Uncertainty principles compared for a quadratic-plus-quartic potential in three dimensions

(a) A particle in three dimensions has H = −∇² + V with V = r⁴ − r²/4 (ħ²/2m = 1). E₀ is its lowest energy with angular momentum ℓ = 2. Find which inequalities for the kinetic energy T bound E₀, and how well.
(b) As in (a), with V = 2r⁴ − r²/4.
(c) As in (a), with V = 9r⁴ − r²/4.

Bounds are rounded outwards (lower ones down, upper ones up). Gaps and percentages come from the rounded numbers as printed.

(a) Writing ψ = r²Yf(r), with Y a spherical harmonic, makes f a radial function in 7 dimensions, with ∇²f = f″ + 6f′/r and weight r⁶.

The radial field r^q has divergence (q + 6)r^(q − 1), so Cauchy–Schwarz gives 4T⟨r^(2q)⟩ ≥ (q + 6)²⟨r^(q − 1)⟩². The power means ⟨r^k⟩^(1/k) grow with k.

Hardy, q = −1. T ≥ (25/4)⟨1/r²⟩, so H ≥ U = r⁴ − r²/4 + 25/(4r²), and
  r²(U − 6) = r⁶ − r⁴/4 − 6r² + 25/4 = (r² − 3/2)²(r² + 11/4) + 1/16 ≥ 0
gives E₀ ≥ 6.

Coulomb, q = 0. With s = 1/⟨1/r⟩, T ≥ 9/s². But ⟨r²⟩ ≥ s² points the wrong way for −r²/4, so the minimum of s⁴ − s²/4 + 9/s², about 7.759, is not shown to be a bound.

Heisenberg, q = 1. With s = √⟨r²⟩, T ≥ 49/(4s²), while ⟨r⁴⟩ ≥ s⁴ and ⟨r²⟩ = s². So ⟨H⟩ ≥ F = s⁴ − s²/4 + 49/(4s²), and
  s²(F − 19/2) = s⁶ − s⁴/4 − 19s²/2 + 49/4 = (s² − 2)²(s² + 3/2) + (9/4)(s² − 5/3)² ≥ 0
gives E₀ ≥ 19/2 = 9.5.

Upper bound. The mean energy of any trial state is at least E₀. The state f = e^(−ar²/2) has ⟨rⁿ⁺²⟩/⟨rⁿ⟩ = (n + 7)/(2a), and kinetic energy 7a/2. So ⟨H⟩ = 7a/2 + 63/(4a²) − 7/(8a), which has a minimum near a = 2.04, and a = 2 gives E₀ ≤ 7 + 63/16 − 7/16 = 21/2 = 10.5.

A more flexible state does better. Take f = (1 + r²)φ with φ = e^(−11r²/8), so that f′/φ = −11r³/4 − 3r/4. Averaging over the normalized φ², ⟨rⁿ⁺²⟩/⟨rⁿ⟩ = 2(n + 7)/11, so ⟨r²⟩ = 14/11, ⟨r⁴⟩ = 252/121, ⟨r⁶⟩ = 504/121 and ⟨r⁸⟩ = 13104/1331. Then
  norm = ⟨r⁴ + 2r² + 1⟩ = 252/121 + 28/11 + 1 = 681/121
  kinetic = ⟨121r⁶/16 + 33r⁴/8 + 9r²/16⟩ = 63/2 + 189/22 + 63/88 = 3591/88
  potential = ⟨r⁸ + 7r⁶/4 + r⁴/2 − r²/4⟩ = 13104/1331 + 882/121 + 126/121 − 7/22 = 47537/2662
and E₀ ≤ (3591/88 + 47537/2662)/(681/121) < 10.424.

So 9.500 ≤ E₀ ≤ 10.424, a gap of 8.9% of the height above the bottom of the well (10.4). Numerically (uncertified) E₀ ≈ 10.4106. On the same scale the lower bounds 6.000 and 9.500 miss it by 42% and 8.8%, and the upper bounds 10.500 and 10.424 by 0.86% and 0.13%.

(b) Hardy, q = −1. T ≥ (25/4)⟨1/r²⟩, so H ≥ U = 2r⁴ − r²/4 + 25/(4r²), and
  r²(U − 31/4) = 2r⁶ − r⁴/4 − 31r²/4 + 25/4 = (r² − 5/4)²(2r² + 3/4) + 4(r² − 9/8)² + 1/64 ≥ 0
gives E₀ ≥ 31/4 = 7.75.

Coulomb, q = 0. With s = 1/⟨1/r⟩, T ≥ 9/s². But ⟨r²⟩ ≥ s² points the wrong way for −r²/4, so the minimum of 2s⁴ − s²/4 + 9/s², about 9.972, is not shown to be a bound.

Heisenberg, q = 1. With s = √⟨r²⟩, T ≥ 49/(4s²), while ⟨r⁴⟩ ≥ s⁴ and ⟨r²⟩ = s². So ⟨H⟩ ≥ F = 2s⁴ − s²/4 + 49/(4s²), and
  s²(F − 49/4) = 2s⁶ − s⁴/4 − 49s²/4 + 49/4 = (s² − 3/2)²(2s² + 19/4) + (s² − 5/4)² ≥ 0
gives E₀ ≥ 49/4 = 12.25.

Upper bound. The state f = e^(−ar²/2) has ⟨rⁿ⁺²⟩/⟨rⁿ⟩ = (n + 7)/(2a), and kinetic energy 7a/2. So ⟨H⟩ = 7a/2 + 63/(2a²) − 7/(8a), which has a minimum near a = 2.59, and a = 5/2 gives E₀ ≤ 35/4 + 126/25 − 7/20 = 336/25 = 13.44.

A more flexible state does better. Take f = (1 + 4r²/3)φ with φ = e^(−7r²/4), so that f′/φ = −14r³/3 − 5r/6. Averaging over the normalized φ², ⟨rⁿ⁺²⟩/⟨rⁿ⟩ = (n + 7)/7, so ⟨r²⟩ = 1, ⟨r⁴⟩ = 9/7, ⟨r⁶⟩ = 99/49 and ⟨r⁸⟩ = 1287/343. Then
  norm = ⟨16r⁴/9 + 8r²/3 + 1⟩ = 16/7 + 8/3 + 1 = 125/21
  kinetic = ⟨196r⁶/9 + 70r⁴/9 + 25r²/36⟩ = 44 + 10 + 25/36 = 1969/36
  potential = ⟨32r⁸/9 + 44r⁶/9 + 4r⁴/3 − r²/4⟩ = 4576/343 + 484/49 + 12/7 − 1/4 = 33865/1372
and E₀ ≤ (1969/36 + 33865/1372)/(125/21) < 13.336.

So 12.250 ≤ E₀ ≤ 13.336, a gap of 8.2% of the height above the bottom of the well (13.3). Numerically (uncertified) E₀ ≈ 13.3192. On the same scale the lower bounds 7.750 and 12.250 miss it by 42% and 8.0%, and the upper bounds 13.440 and 13.336 by 0.91% and 0.13%.

(c) Hardy, q = −1. T ≥ (25/4)⟨1/r²⟩, so H ≥ U = 9r⁴ − r²/4 + 25/(4r²), and
  r²(U − 105/8) = 9r⁶ − r⁴/4 − 105r²/8 + 25/4 = 9r²(r² − 2/3)² + (47/4)(r² − 137/188)² + 31/3008 ≥ 0
gives E₀ ≥ 105/8 = 13.125.

Coulomb, q = 0. With s = 1/⟨1/r⟩, T ≥ 9/s². But ⟨r²⟩ ≥ s² points the wrong way for −r²/4, so the minimum of 9s⁴ − s²/4 + 9/s², about 16.81, is not shown to be a bound.

Heisenberg, q = 1. With s = √⟨r²⟩, T ≥ 49/(4s²), while ⟨r⁴⟩ ≥ s⁴ and ⟨r²⟩ = s². So ⟨H⟩ ≥ F = 9s⁴ − s²/4 + 49/(4s²), and
  s²(F − 165/8) = 9s⁶ − s⁴/4 − 165s²/8 + 49/4 = 9s²(s² − 5/6)² + (59/4)(s² − 215/236)² + 31/3776 ≥ 0
gives E₀ ≥ 165/8 = 20.625.

Upper bound. The state f = e^(−ar²/2) has ⟨rⁿ⁺²⟩/⟨rⁿ⟩ = (n + 7)/(2a), and kinetic energy 7a/2. So ⟨H⟩ = 7a/2 + 567/(4a²) − 7/(8a), which has a minimum near a = 4.31, and a = 9/2 gives E₀ ≤ 63/4 + 7 − 7/36 = 203/9 < 22.556.

A more flexible state does better. Take f = (1 + 11r²/6)φ with φ = e^(−11r²/4), so that f′/φ = −121r³/12 − 11r/6. Averaging over the normalized φ², ⟨rⁿ⁺²⟩/⟨rⁿ⟩ = (n + 7)/11, so ⟨r²⟩ = 7/11, ⟨r⁴⟩ = 63/121, ⟨r⁶⟩ = 63/121 and ⟨r⁸⟩ = 819/1331. Then
  norm = ⟨121r⁴/36 + 11r²/3 + 1⟩ = 7/4 + 7/3 + 1 = 61/12
  kinetic = ⟨14641r⁶/144 + 1331r⁴/36 + 121r²/36⟩ = 847/16 + 77/4 + 77/36 = 10703/144
  potential = ⟨121r⁸/4 + 4631r⁶/144 + 97r⁴/12 − r²/4⟩ = 819/44 + 2947/176 + 2037/484 − 7/44 = 76293/1936
and E₀ ≤ (10703/144 + 76293/1936)/(61/12) < 22.374.

So 20.625 ≤ E₀ ≤ 22.374, a gap of 7.8% of the height above the bottom of the well (22.3). Numerically (uncertified) E₀ ≈ 22.3472. On the same scale the lower bounds 13.125 and 20.625 miss it by 41% and 7.7%, and the upper bounds 22.556 and 22.374 by 0.94% and 0.12%.